The Neumann gap of an octomino

· A · · · ·
B C D E F G
· H · · · ·

With ∂ψ/∂n = 0 on the boundary of these 8 unit squares, the continuum −∇² has λ₁ = 0. Bound λ₂. How good are the upper bounds from its area and moments?

Bounds are rounded outwards (lower ones down, upper ones up). Widths and ratios come from the printed bounds.

Let m be the mean of ψ on a square. Over adjacent pairs, Σ(m − m′)² ≤ ∫|∇ψ|², and the variance within the squares is at most ∫|∇ψ|²/π². Adding the variances between and within them gives 1/λ₂ ≤ 1/a + 1/π², where a is the gap of the squares' graph Laplacian.

The graph is a tree. Join every pair of squares by its path. By Cauchy–Schwarz, 8/a is at most the largest total length of the paths through one link.

link | smaller side | sizes | each side's summed distances to it | total length
CD | ABCH | 4, 4 | 3, 6 | 4×4 + 4×3 + 4×6 = 52
DE | EFG | 3, 5 | 3, 7 | 3×5 + 5×3 + 3×7 = 51
EF | FG | 2, 6 | 1, 12 | 2×6 + 6×1 + 2×12 = 42
FG | G | 1, 7 | 0, 18 | 7 + 18 = 25
AC | A | 1, 7 | 0, 12 | 7 + 12 = 19
BC | B | 1, 7 | 0, 12 | 7 + 12 = 19
CH | H | 1, 7 | 0, 12 | 7 + 12 = 19

So a ≥ 2/13 and λ₂ ≥ 0.151. The Laplacian has the diagonal (1, 1, 4, 2, 2, 2, 1, 1). With 0.202 taken off it, the pivots are 0.798, 0.798, 1.29, 1.02, 0.821, 0.580, −0.925, 0.0023. Only G's is negative, so a > 0.202 and λ₂ ≥ 0.197. From above, try a bilinear ψ with these corner values:

  ·  −9 −10   ·   ·   ·   ·
−11 −10  −7   2  11  17  19
−11 −10  −7   2  11  17  19
  ·  −9 −10   ·   ·   ·   ·

Summed from A to H, ∫|∇ψ|² = (28 + 6 + 54 + 486 + 486 + 216 + 24 + 28)/6 = 664/3, ∫ψ² = (2926 + 3972 + 2628 + 468 + 1764 + 7164 + 11676 + 2926)/36 = 8381/9 and ∫ψ = −1. Without its mean, ψ gives λ₂ ≤ 0.238. On triangles of diameter h, Crouzeix–Raviart elements with Liu's correction, and conforming linear ones, give these lower and upper bounds:

h | edges | lower | upper | width/upper | time
1 | 57 | 0.210 | 0.238 | 12% | 10 ms
1/2 | 210 | 0.218 | 0.230 | 5.2% | 20 ms
1/4 | 804 | 0.2217 | 0.2258 | 1.8% | 30 ms
1/8 | 3144 | 0.2229 | 0.2245 | 0.71% | 0.1 s (also bounding λ₃ to λ₆)

From the picture's lower left corner, the centroid is (21/8, 3/2), the variances of x and y are 517/192 and 1/3, and their covariance is 0. So x, less its mean, gives λ₂ ≤ 0.372, which is 1.7 times the table's 0.2245. The disc of equal area (Szegő–Weinberger) gives 1.8412²π/8 ≤ 1.34, or 6.0 times.